Two bosons and an impurity in a one-dimensional trap

Two identical bosons A of mass 1 and an atom B of mass 2 move on a continuous line, each in a harmonic trap with ħ = ω = 1. Pairs repel by gδ(x − x′), with g(AA) = 1 and g(AB) = 1. E is the lowest level of odd parity of the internal motion, without the centre of mass's ½.

Bounds are rounded outwards (lower ones down, upper ones up). Gaps come from the printed numbers.

In mass-scaled coordinates this is a plane oscillator, where a pair of reduced mass μ makes a δ line of strength γ = g√μ: 1√(1/2) = 0.70711 for AA and 1√(2/3) = 0.81650 for AB. Each ordering fills a wedge of angle φ, with cos²φ = (1/2) × (2/3)/1² = 1/3 (54.736°) for AAB and cos²φ = (2/3) × (2/3)/2² = 1/9 (70.529°) for ABA. Free levels are 2, 4, 4, 6, 6, 6, 8, 8, …, and hard cores on all three pairs give 1 + 180°/54.736° in AAB, so 2 ≤ E ≤ 4.289.

In the free state with (1, 0) quanta along and across AA, √π V = 0.70711 + 2 × 0.81650 × 1/3 ≈ 1.251, so first order estimates 2 + 1.251/√π = 2.706.

Weinstein weakens each line by letting it act on only n Hermite modes. With G their free resolvent, each negative eigenvalue of 1/γ + G(ε) is a level lifted above ε. Take ε = 2.57 and the mode x exp(−x²/2), which leaves 1.07 for the motion across. On one line G = Γ(−0.285)/2Γ(0.215) = −0.5260. Between lines whose directions differ by θ, √π G = Σⱼ C(2j, j) 4⁻ʲ cos²ʲ⁻¹θ (cos²θ − 2j sin²θ)/(2j + 2 − ε):
AA and AB, θ = 54.736°: √(1/3) × [−1/0.57 − (1/2)/1.43 − (7/24)/3.43 − (55/432)/5.43 − (175/3456)/7.43 + …], so the whole series gives G = −0.7239
AB and the other AB, θ = 180° − 70.529°: −√(1/9) × [−1/0.57 − (5/6)/1.43 − (31/216)/3.43 − (235/11664)/5.43 − 0.00263/7.43 + …], so G = 0.4482.
On AA and the normalized sum of the AB modes (whose coupling to AA gains √2), 1/γ + G = [[1.4142 − 0.5260, −1.0237], [−1.0237, 1.2247 − 0.5260 + 0.4482]], with eigenvalues −0.014 and 2.05. Of one free level under 2.57, none can stay, so E ≥ 2.57. At 2.62, [[0.977, −0.965], [−0.965, 1.213]] lifts zero of one, too few.

Rayleigh–Ritz with polynomials in each wedge's polar coordinates gives upper bounds. Gaps are relative to the shift from 2, about 0.580.
n | trial functions | lower | upper | gap | time
1 | 4 | 2.574 | 2.633 | 10% | 70 ms
2 | 12 | 2.57901 | 2.57990 | 0.15% | 80 ms
4 | 40 | 2.579471 | 2.579544 | 0.013% | 90 ms
8 | 84 | 2.579531 | 2.579543 | 0.0021% | 0.13 s
16 | 180 | 2.5795406 | 2.5795424 | 0.00031% | 0.24 s
32 | 288 | 2.57954207 | 2.57954237 | 5.2×10⁻⁵% | 0.55 s
So 2.57954207 ≤ E ≤ 2.57954237. Eight modes give 2.217 without AA (whose trial ⟨V⟩ is 0.280) and 2.306 without AB (whose trial ⟨V⟩ is 0.189).

The same methods enclose the other low levels of this symmetry.
level | free | bounds (lower at n = 8) | all cores hard
second | 4 | [4.510019, 4.510050] | 1 + 360°/70.529° ≈ 6.104 in ABA
third | 4 | [4.644943, 4.644945] | 3 + 180°/54.736° ≈ 6.289 in AAB
fourth | 6 | [6.181821, 6.181822] | 1 + 360°/54.736° ≈ 7.577 in AAB
fifth | 6 | [6.465822, 6.465884] | 3 + 360°/70.529° ≈ 8.104 in ABA
sixth | 6 | [6.608191, 6.608194] | 5 + 180°/54.736° ≈ 8.289 in AAB

Scaling all couplings:
g(AA), g(AB) | lower at n = 16 | upper
0.1, 0.1 | 2.0691889 | 2.0691890
0.5, 0.5 | 2.3193436 | 2.3193440
2, 2 | 2.9657226 | 2.9657286
10, 10 | 3.877564 | 3.877575